From DQG towards DQG+T1+T2, one inequality at a time: cyanogen bromide (BrCN), (8e, 6o)

The model geometry is linear, with these bond lengths in Å: C–Br 1.78; C–N 1.16. H is the Coulomb Hamiltonian of 8 electrons in the 6 natural orbitals of a ¹A₁ CASSCF/cc-pVTZ solution, with 20 inner orbitals (13 a₁, 1 a₂, 3 b₁, 3 b₂) kept full. This finite model is defined by its integrals in double precision, and its lower bounds say nothing about the continuum.

Orbitals (C2v labels; main atomic weights):
1 (b₁), 2 (b₂): Br 4pπ
3 (b₁), 4 (b₂): π(C–N); N 2p 53%, C 2p 46%
5 (b₁), 6 (b₂): π*(C–N); C 2p 50%, N 2p 46%

The determinant Φ with occupations |222200⟩ lies at −2664.7729 hartree. E is H's lowest singlet eigenvalue, in millihartree (mEh) from there, and −E will be called the correlation energy. Starting from the DQG lower bound, how much does each short violated inequality of type T1 or T2 buy?

Energy bounds are rounded outwards (lower ones down, upper ones up). The gaps and percentages that follow come from the printed numbers.

⟨H⟩ is linear in the one- and two-electron density matrices (the moments), so its minimum under conditions that every state obeys is a lower bound, here certified in interval arithmetic. The minimizing moments are called the optimum. With annihilators a, occupations n = a†a and their total N, ⟨B†B⟩ ≥ 0 for any linear combination B of monomials aa (D), a†a† (Q) or a†a (G). For aaa (T1) or a†aa (T2), the three-electron terms cancel in ⟨B†B + BB†⟩ ≥ 0. The moments are spin-invariant, and obey the sum rules ⟨X(N − 8)⟩ = ⟨XS_z⟩ = 0 for X = 1 or a†a.

Full CI (57 ¹A₁ functions) gives a state Ψ with the leading weights |222200⟩ 0.938, |221111⟩ 0.023, |220220⟩ 0.018, |222002⟩ 0.018, |220022⟩ 0.0018, |222020⟩ 0.00034 and occupations 2.000, 2.000, 1.936, 1.936, 0.064, 0.064. Ψ proves E ≤ −83.331 and is numerically exact, so a lower bound's gap to that is its own slack. DQG gives E ≥ −86.055, a gap of 3.3% of the correlation energy, and DQG+T1+T2 gives E ≥ −84.119 (0.95%, in 0.9 s). Each step below finds a few monomials that expose a violation in the last optimum, imposes the condition on all their combinations (a small block of its matrix), and minimizes again. Progress is given as a share of the way from DQG to DQG+T1+T2. Moments are uncertified, and those of the DQG optimum include the occupations 2.000, 2.000, 1.931, 1.931, 0.069, 0.069.

Step 1. The optimum violates T2 on orbitals 3, 4 [π(C–N)] and 5, 6 [π*(C–N)]. Take B₁ = a†₆↓a₅↑a₄↑ and B₂ = a†₄↓a₄↑a₃↑ (braces are anticommutators).
rounded mean of | Ψ | DQG
{B₁†, B₁} = n₄↑n₅↑(1−n₆↓) + (1−n₄↑)(1−n₅↑)n₆↓ = n₆↓ + n₄↑n₅↑ − n₄↑n₆↓ − n₅↑n₆↓ | 0.0361 | 0.0406
{B₂†, B₂} = n₃↑n₄↑(1−n₄↓) + (1−n₃↑)(1−n₄↑)n₄↓ | 0.0067 | 0.0064
{B₁†, B₂} = −[n₄↑ + (1−n₄↑)]a†₄↓a†₅↑a₆↓a₃↑ = −a†₄↓a†₅↑a₆↓a₃↑ | 0.0155 | 0.0172
In the last column the cross term's size exceeds the Cauchy–Schwarz limit √(0.0406×0.0064) = 0.0161. For B = B₁ − 2B₂, ⟨B†B + BB†⟩ = 0.0406 + 4×0.0064 − 4×0.0172 = −0.0026, against 0.0009 in Ψ. Then E ≥ −85.722, up by 0.333, and 17% of the way.

Step 2. The optimum violates T2 on orbitals 3, 4 [π(C–N)] and 5, 6 [π*(C–N)]. Take B₁ = a†₅↓a₆↑a₅↑ and B₂ = a†₄↓a₅↑a₃↑.
rounded mean of | Ψ | after step 1
{B₁†, B₁} = n₅↑(1−n₅↓)n₆↑ + (1−n₅↑)n₅↓(1−n₆↑) = n₅↓ − n₅↑n₅↓ + n₅↑n₆↑ − n₅↓n₆↑ | 0.0068 | 0.0076
{B₂†, B₂} = n₃↑(1−n₄↓)n₅↑ + (1−n₃↑)n₄↓(1−n₅↑) | 0.0007 | −0.0001
{B₁†, B₂} = −[n₅↑ + (1−n₅↑)]a†₄↓a†₆↑a₅↓a₃↑ = −a†₄↓a†₆↑a₅↓a₃↑ | −0.0021 | −0.0025
The last column's −0.0001 for B₂ is already impossible, and the cross term makes it worse. For B = B₁ + 2B₂, ⟨B†B + BB†⟩ = 0.0076 − 4×0.0001 − 4×0.0025 = −0.0028, against 0.0012 in Ψ. Then E ≥ −85.532, up by 0.190, and 27% of the way.

Step 3. The optimum violates T2 on orbitals 3, 4 [π(C–N)] and 6 [π*(C–N)]. Take B₁ = a†₃↓a₄↑a₃↑ and B₂ = a†₆↓a₆↑a₄↑.
rounded mean of | Ψ | after step 2
{B₁†, B₁} = n₃↑(1−n₃↓)n₄↑ + (1−n₃↑)n₃↓(1−n₄↑) = n₃↓ − n₃↑n₃↓ + n₃↑n₄↑ − n₃↓n₄↑ | 0.0067 | 0.0074
{B₂†, B₂} = n₄↑n₆↑(1−n₆↓) + (1−n₄↑)(1−n₆↑)n₆↓ | 0.0018 | 0.0013
{B₁†, B₂} = −[n₄↑ + (1−n₄↑)]a†₃↑a†₆↓a₆↑a₃↓ = −a†₃↑a†₆↓a₆↑a₃↓ | −0.0033 | −0.0041
In the last column the cross term's size exceeds the Cauchy–Schwarz limit √(0.0074×0.0013) = 0.0031. For B = B₁ + 2B₂, ⟨B†B + BB†⟩ = 0.0074 + 4×0.0013 − 4×0.0041 = −0.0038, against 0.0007 in Ψ. Then E ≥ −85.486, up by 0.046, and 29% of the way.

Step 4. The optimum violates T2 on orbitals 3, 4 [π(C–N)] and 5, 6 [π*(C–N)]. Take B₁ = a†₃↓a₅↑a₄↑ and B₂ = a†₃↓a₆↑a₃↑.
rounded mean of | Ψ | after step 3
{B₁†, B₁} = (1−n₃↓)n₄↑n₅↑ + n₃↓(1−n₄↑)(1−n₅↑) = n₃↓ − n₃↓n₄↑ − n₃↓n₅↑ + n₄↑n₅↑ | 0.03596 | 0.03827
{B₂†, B₂} = n₃↑(1−n₃↓)n₆↑ + (1−n₃↑)n₃↓(1−n₆↑) | 0.01508 | 0.01664
{B₁†, B₂} = [(1−n₃↓) + n₃↓]a†₄↑a†₅↑a₆↑a₃↑ = a†₄↑a†₅↑a₆↑a₃↑ | −0.02328 | −0.02565
In the last column the cross term's size exceeds the Cauchy–Schwarz limit √(0.03827×0.01664) = 0.02524. For B = 2B₁ + 3B₂, ⟨B†B + BB†⟩ = 4×0.03827 + 9×0.01664 − 12×0.02565 = −0.00496, against 0.00020 in Ψ. Then E ≥ −85.466, up by 0.020, and 30% of the way.

Step 5. The optimum violates T1 on orbitals 4 [π(C–N)] and 5, 6 [π*(C–N)]. Take B₁ = a₆↑a₅↑a₄↓ and B₂ = a₆↑a₅↓a₄↑.
rounded mean of | Ψ | after step 4
{B₁†, B₁} = n₄↓n₅↑n₆↑ + (1−n₄↓)(1−n₅↑)(1−n₆↑) = 1 − n₄↓ − n₅↑ − n₆↑ + n₄↓n₅↑ + n₄↓n₆↑ + n₅↑n₆↑ | 0.0068 | 0.0079
{B₂†, B₂} = n₄↑n₅↓n₆↑ + (1−n₄↑)(1−n₅↓)(1−n₆↑) | 0.0017 | 0.0015
{B₁†, B₂} = [n₆↑ + (1−n₆↑)]a†₄↓a†₅↑a₅↓a₄↑ = a†₄↓a†₅↑a₅↓a₄↑ | 0.0033 | 0.0040
In the last column the cross term's size exceeds the Cauchy–Schwarz limit √(0.0079×0.0015) = 0.0034. For B = B₁ − 2B₂, ⟨B†B + BB†⟩ = 0.0079 + 4×0.0015 − 4×0.0040 = −0.0021, against 0.0004 in Ψ. Then E ≥ −85.453, up by 0.013, and 31% of the way.

Step 6. The optimum violates T2 on orbitals 3, 4 [π(C–N)] and 5, 6 [π*(C–N)]. Take B₁ = a†₃↓a₅↑a₃↑ and B₂ = a†₃↓a₆↑a₄↑.
rounded mean of | Ψ | after step 5
{B₁†, B₁} = n₃↑(1−n₃↓)n₅↑ + (1−n₃↑)n₃↓(1−n₅↑) = n₃↓ − n₃↑n₃↓ + n₃↑n₅↑ − n₃↓n₅↑ | 0.00168 | 0.00162
{B₂†, B₂} = (1−n₃↓)n₄↑n₆↑ + n₃↓(1−n₄↑)(1−n₆↑) | 0.00068 | 0.00052
{B₁†, B₂} = [(1−n₃↓) + n₃↓]a†₃↑a†₅↑a₆↑a₄↑ = a†₃↑a†₅↑a₆↑a₄↑ | −0.00106 | −0.00105
In the last column the cross term's size exceeds the Cauchy–Schwarz limit √(0.00162×0.00052) = 0.00092. For B = B₁ + 2B₂, ⟨B†B + BB†⟩ = 0.00162 + 4×0.00052 − 4×0.00105 = −0.00050, against 0.00016 in Ψ. Then E ≥ −85.434, up by 0.019, and 32% of the way.

Step 7. The optimum violates T2 on orbitals 4 [π(C–N)] and 5, 6 [π*(C–N)]. Take B₁ = a†₅↓a₆↑a₅↑ and B₂ = a†₄↓a₆↑a₄↑.
rounded mean of | Ψ | after step 6
{B₁†, B₁} = n₅↑(1−n₅↓)n₆↑ + (1−n₅↑)n₅↓(1−n₆↑) = n₅↓ − n₅↑n₅↓ + n₅↑n₆↑ − n₅↓n₆↑ | 0.00679 | 0.00812
{B₂†, B₂} = n₄↑(1−n₄↓)n₆↑ + (1−n₄↑)n₄↓(1−n₆↑) | 0.00168 | 0.00152
{B₁†, B₂} = [n₆↑ + (1−n₆↑)]a†₄↓a†₅↑a₅↓a₄↑ = a†₄↓a†₅↑a₅↓a₄↑ | 0.00335 | 0.00366
In the last column the cross term's size exceeds the Cauchy–Schwarz limit √(0.00812×0.00152) = 0.00351. For B = B₁ − 2B₂, ⟨B†B + BB†⟩ = 0.00812 + 4×0.00152 − 4×0.00366 = −0.00044, against 0.00011 in Ψ. Then E ≥ −85.432, up by 0.002, and 32% of the way.

Step 8. The optimum violates T2 on orbitals 3, 4 [π(C–N)] and 5, 6 [π*(C–N)]. Take B₁ = a†₅↓a₆↑a₃↑ and B₂ = a†₃↓a₄↑a₃↑.
rounded mean of | Ψ | after step 7
{B₁†, B₁} = n₃↑(1−n₅↓)n₆↑ + (1−n₃↑)n₅↓(1−n₆↑) = n₅↓ − n₃↑n₅↓ + n₃↑n₆↑ − n₅↓n₆↑ | 0.03606 | 0.03812
{B₂†, B₂} = n₃↑(1−n₃↓)n₄↑ + (1−n₃↑)n₃↓(1−n₄↑) | 0.00672 | 0.00806
{B₁†, B₂} = [n₃↑ + (1−n₃↑)]a†₃↓a†₆↑a₅↓a₄↑ = a†₃↓a†₆↑a₅↓a₄↑ | −0.01553 | −0.01768
In the last column the cross term's size exceeds the Cauchy–Schwarz limit √(0.03812×0.00806) = 0.01753. For B = B₁ + 2B₂, ⟨B†B + BB†⟩ = 0.03812 + 4×0.00806 − 4×0.01768 = −0.00036, against 0.00082 in Ψ. Then E ≥ −85.420, up by 0.012, and 33% of the way.

Some later steps, taken in the same way:
step | type | the block's lowest eigenvalue | E ≥ | of the way | gap over −E
10 | T2 | −0.000043 | −85.413 | 33% | 2.5%
15 | T2 | −0.000043 | −85.404 | 34% | 2.5%
20 | T2 | −0.000006 | −85.398 | 34% | 2.5%
30 | T2 | −0.000006 | −85.393 | 34% | 2.5%
40 | T2 | −0.000004 | −85.389 | 34% | 2.5%

At step 10, withdrawing the block of step 1, 2, 3, 4, 5, 6, 7 or 8 would cost 0.040, 0.024, under 0.001, 0.017, under 0.001, 0.017, 0.003 or 0.011 mEh. After step 40, the whole matrices still have an eigenvalue of −0.00013 in T1 and −0.0021 in T2.